Bose–Bose mixture on the body-centred cubic lattice at filling 1/2 + 1/2

Each site of the infinite body-centred cubic lattice holds any number of bosons a and b, with n = n_a + n_b. A site has 8 neighbours.
H = −Σ_⟨ij⟩ K_ij + Σ u_i, with K_ij = a_i†a_j + b_i†b_j + h.c. and u = 30n_a(n_a − 1) + 30n_b(n_b − 1) + 90n_a n_b.
Bound e, the lowest energy per site at mean density ⟨n_a⟩ = 1/2 and ⟨n_b⟩ = 1/2.

Bounds and percentage ranges are rounded outwards (lower ends down, upper ends up). Gaps and other percentages come from the printed numbers.

Anderson's bound writes H as a sum of overlapping cluster Hamiltonians h, each at least its lowest level. A chemical potential handles the density: replacing u by v = u − 4n shifts e by −4. Each h conserves N = Σ n, so small N can be diagonalized (levels at or near the minimum are rounded down, to certified floors). For the tail of large N, h is bounded by a sum of one-site floors, since ±K_ij ≤ n_i + n_j, and minimizing over the composition gives u ≥ 30n² − 30n.
A bond has h = −K₁₂ + (1/8)(v₁ + v₂). On |a, b⟩, |ab, 0⟩ (symmetrized) it is [−1, −2; −2, 41/4]. For N = 0…2 the lowest levels, with their (N_a, N_b), are 0, −1.5001 (1, 0), −1.5001 (2, 0). For whole n the floor is 3.75n² − 5.25n ≥ 5n − 6.5 on each end, so h ≥ 5N − 13, which is at least 2 from N = 3 on. So e ≥ 4 + 4 × (−1.5001) ≥ −2.001.

Trial states bound e from above. The best Gutzwiller product of one-site states that was found without phase separation has n = 1. On-site energy 0 and hopping 0 give e ≤ 0.000. Products of clusters of 2 sites, holding 1/8 of the bonds, give −0.033. Those of 3 sites, holding 1/6 of the bonds, give −0.044. A pair gas starts from n = 1 everywhere, each boson in the same superposition, with energy 0. Exciting a bond to the normalized first-order correction to its two sites costs Δ = 900/13, with matrix element τ = 1.961. Let ψ be the square root of a distribution that excites disjoint bonds with weight y² each, y = 0.028. As ψ ≥ 0 and no off-diagonal element of H is positive, other hops can be dropped, and a bond that is excited with probability w adds at most w(Δ − 2τ/y). The monomer–dimer recursion gives w ≥ 0.0007749. With 4 bonds per site that adds at most −0.219, so e ≤ −0.219. Separating the species, each at density 1, in a Mott state dressed with particle–hole pairs, gives 1/2 × (−0.262) + 1/2 × (−0.262), or e ≤ −0.262.

In the table, a cluster's bonds first have equal weights within a class, each with its share of its ends. Then each u, n_a, n_b and bond gets its own weight. The chemical potential is optimized for every entry. Sectors up to the listed N are certified one by one, on symmetric states, which hold the lowest level by Perron–Frobenius. Gaps from the reweighted bounds to −0.262 are relative to T = 0.520, the size of the retained hopping energy in the phase-separated state.
clusters | sites | N ≤ | states in the largest sector | e ≥ (equal) | e ≥ (reweighted) | gap | seconds
bonds | 2 | 18 | 50 | −2.001 | −2.001 | 334% | 0.7
pairs of adjacent bonds | 3 | 6 | 52 | −1.414 | −1.250 | 190% | 0.3
4-rings | 4, 4 | 8 | 177 | −1.107 | −1.107 | 163% | 1

For the 4-rings, leaving the weights of n, of u or of the bonds unoptimized gives −1.107, −1.107 or −1.107. With all weights free, also making equivalent sites agree on every P(n) up to n = 4 adds nothing visible. Thus −1.107 ≤ e ≤ −0.262, and the Gutzwiller bound is too high by 50% to 213% of T.

With the hopping scaled by s, using reweighted 4-rings:
s | e ≥ | Gutzwiller e ≤
1/4 | −0.067 | 0.000
1/2 | −0.270 | 0.000
3/4 | −0.614 | 0.000
5/4 | −1.756 | 0.000
3/2 | −2.562 | 0.000
2 | −4.619 | −0.776
As e is concave in s, the true hopping energy at s = 1 is at least (−4.619 + 0.262)/1 = −4.357 and at most (−0.262 + 0.067)/0.75 = −0.26.